Bounds on the charge dispersion of a superconducting island with Josephson energy −6 cos φ + 6 cos 4φ + cos 6φ

A superconducting island has H = 4(n − g)² + V in units of its charging energy e²/2C, with V = −6 cos φ + 6 cos 4φ + cos 6φ. The phase φ has period 2π, and n = −i d/dφ counts Cooper pairs, with no cut-off. The offset charge is g. Bound the charge dispersion, Δ, which is the ground energy at g = ½ minus that at g = 0.

Bounds, including derived ones, are rounded outwards (lower ones down, upper ones up). The relative width of Δ's interval comes from the printed numbers.

Gauging g away makes ψ periodic at g = 0 and antiperiodic at g = ½. Let E₀ be the lowest periodic level, and E₊ and E₋ the lowest even and odd antiperiodic ones, so that Δ = min(E₊, E₋) − E₀. In z = cos φ, V = 32z⁶ − 30z² − 6z + 5. Each of these states has the sign of a known function G, so μₜ = ∫zᵗ Gψ dφ are moments of a positive measure (Handy and Bessis). Write (H − E)Gh = GR, with primes for d/dz. Then ∫GRψ = 0 for h = zᵗ is their recursion, and their Hankel minors are nonnegative.
For E₀, with G = 1 and μ₀ = 1:
  R = (4z² − 4)h″ + 4zh′ + (32z⁶ − 30z² − 6z + 5 − E)h
  32μₜ₊₆ − 30μₜ₊₂ − 6μₜ₊₁ + [(4t² + 5) − E]μₜ − 4t(t − 1)μₜ₋₂ = 0
  μ₆ = (−5 + E + 6μ₁ + 30μ₂)/32
  μ₇ = (−9μ₁ + Eμ₁ + 6μ₂ + 30μ₃)/32
  μ₈ = (8 − 21μ₂ + Eμ₂ + 6μ₃ + 30μ₄)/32
  μ₄μ₆ − μ₅² = (−5μ₄ + Eμ₄ + 6μ₁μ₄ + 30μ₂μ₄ − 32μ₅²)/32 ≥ 0
For E₊, with G = cos(φ/2) and μ₀ = 1:
  R = (4z² − 4)h″ + (8z − 4)h′ + (32z⁶ − 30z² − 6z + 6 − E)h
  32μₜ₊₆ − 30μₜ₊₂ − 6μₜ₊₁ + [2(2t² + 2t + 3) − E]μₜ − 4tμₜ₋₁ − 4t(t − 1)μₜ₋₂ = 0
  μ₆ = (−6 + E + 6μ₁ + 30μ₂)/32
  μ₇ = (4 − 14μ₁ + Eμ₁ + 6μ₂ + 30μ₃)/32
  μ₈ = (8 + 8μ₁ − 30μ₂ + Eμ₂ + 6μ₃ + 30μ₄)/32
  μ₄μ₆ − μ₅² = (−6μ₄ + Eμ₄ + 6μ₁μ₄ + 30μ₂μ₄ − 32μ₅²)/32 ≥ 0
For E₋, with G = sin(φ/2) and μ₀ = 1:
  R = (4z² − 4)h″ + (8z + 4)h′ + (32z⁶ − 30z² − 6z + 6 − E)h
  32μₜ₊₆ − 30μₜ₊₂ − 6μₜ₊₁ + [2(2t² + 2t + 3) − E]μₜ + 4tμₜ₋₁ − 4t(t − 1)μₜ₋₂ = 0
  μ₆ = (−6 + E + 6μ₁ + 30μ₂)/32
  μ₇ = (−4 − 14μ₁ + Eμ₁ + 6μ₂ + 30μ₃)/32
  μ₈ = (8 − 8μ₁ − 30μ₂ + Eμ₂ + 6μ₃ + 30μ₄)/32
  μ₄μ₆ − μ₅² = (−6μ₄ + Eμ₄ + 6μ₁μ₄ + 30μ₂μ₄ − 32μ₅²)/32 ≥ 0

An h with R > 0 contradicts this, and so excludes E. For G = 1 and E = −3.4,
  h = −z⁶ − 1.5z⁵ − 0.7z⁴ + 1.1z³ + 2.3z² + 2.68z + 2.35
  h′ = −6z⁵ − 7.5z⁴ − 2.8z³ + 3.3z² + 4.6z + 2.68
  h″ = −30z⁴ − 30z³ − 8.4z² + 6.6z + 4.6
  R = −32z¹² − 48z¹¹ − 22.4z¹⁰ + 35.2z⁹ + 103.6z⁸ + 136.76z⁷ − 47.2z⁶ − 191.4z⁵ − 6.28z⁴ + 74.64z³ + 3.14z² − 7.268z + 1.34
R is positive for −1 < z < 1, with minimum 0.10 at z ≈ −0.602. As h > 0 too, the local energy E + R/h exceeds E, and E₀ > −3.4 (Barta).
For G = 1 and E = −2.8,
  h = z⁶ + 2z⁵ + z⁴ − 1.6z³ − 2.8z² − 3.38z − 2.48
  h′ = 6z⁵ + 10z⁴ + 4z³ − 4.8z² − 5.6z − 3.38
  h″ = 30z⁴ + 40z³ + 12z² − 9.6z − 5.6
  R = 32z¹² + 64z¹¹ + 32z¹⁰ − 51.2z⁹ − 119.6z⁸ − 174.16z⁷ + 30.44z⁶ + 257.6z⁵ + 45.4z⁴ − 111.88z³ − 19.96z² + 13.396z + 3.056
R is positive for −1 < z < 1, with minimum 0.035 at z ≈ 0.558. Here h < 0, so the local energy E + R/h is below E, and E₀ < −2.8.
For G = cos(φ/2) and E = −3.3,
  h = −z⁶ − 2z⁵ − 1.5z⁴ + 0.8z³ + 3.3z² + 3.3z + 4.43
  h′ = −6z⁵ − 10z⁴ − 6z³ + 2.4z² + 6.6z + 3.3
  h″ = −30z⁴ − 40z³ − 18z² + 4.8z + 6.6
  R = −32z¹² − 64z¹¹ − 48z¹⁰ + 25.6z⁹ + 135.6z⁸ + 171.6z⁷ + 21.46z⁶ − 249.6z⁵ − 77.75z⁴ + 111.04z³ + 19.59z² − 15.09z + 1.599
R is positive for −1 < z < 1, with minimum 0.038 at z ≈ 0.183. Also h > 0, so E₊ > −3.3.
For G = cos(φ/2) and E = −2.8,
  h = z⁶ + 2z⁵ + 1.6z⁴ − z³ − 3z² − 3.8z − 4.2
  h′ = 6z⁵ + 10z⁴ + 6.4z³ − 3z² − 6z − 3.8
  h″ = 30z⁴ + 40z³ + 19.2z² − 6z − 6
  R = 32z¹² + 64z¹¹ + 51.2z¹⁰ − 32z⁹ − 126z⁸ − 187.6z⁷ − 17.6z⁶ + 254z⁵ + 78.08z⁴ − 110.4z³ − 14.4z² + 9.36z + 2.24
R is positive for −1 < z < 1, with minimum 0.13 at z ≈ 0.503. Here h < 0, so the local energy E + R/h is below E, and E₊ < −2.8.
Together these prove only E₊ − E₀ < 0.6. The table has the best bounds found as more moments are used, each with an exactly checked h. Diagonalization guides the search for E.

moments up to | E₀ | E₊ | E₋ | Δ | seconds
z⁶ | [−10.8, 13.1] | [−9.8, 14.1] | [−9.9, 14.1] | ≤ 24.9 | 0.08
z⁸ | [−8.9, 3.6] | [−8.9, 3.5] | [−2.9, 8.2] | ≤ 12.4 | 0.09
z¹⁰ | [−5.2, 0.5] | [−4.4, −1.2] | [0.6, 3.6] | ≤ 4 | 0.09
z¹² | [−3.35, −2.87] | [−3.27, −2.86] | [1.4, 2.7] | ≤ 0.49 | 0.1
z¹⁶ | [−3.127, −3.100] | [−3.0695, −3.0620] | [1.967, 1.998] | [0.0305, 0.0650] | 0.2
z²⁰ | [−3.11413, −3.11361] | [−3.06614, −3.06589] | [1.98428, 1.98444] | [0.04747, 0.04824] | 0.3
z²⁴ | [−3.1138724, −3.1138693] | [−3.0660135, −3.0660114] | [1.9843445, 1.9843461] | [0.0478558, 0.0478610] | 0.5

The last interval for Δ has a width of 1.1×10⁻⁴ times its midpoint. At g = ½ the ground state is even about φ = 0 in this gauge, and the first excitation energy lies in [5.0503559, 5.0503596].

The same method gives Δ as the capacitance is scaled, with V and the unit of energy kept.

factor | Δ
0.5 | [0.40368, 0.40388]
1 | [0.0478558, 0.0478610]
2 | [0.00233450, 0.00233469]
3 | [0.0002289063, 0.0002289089]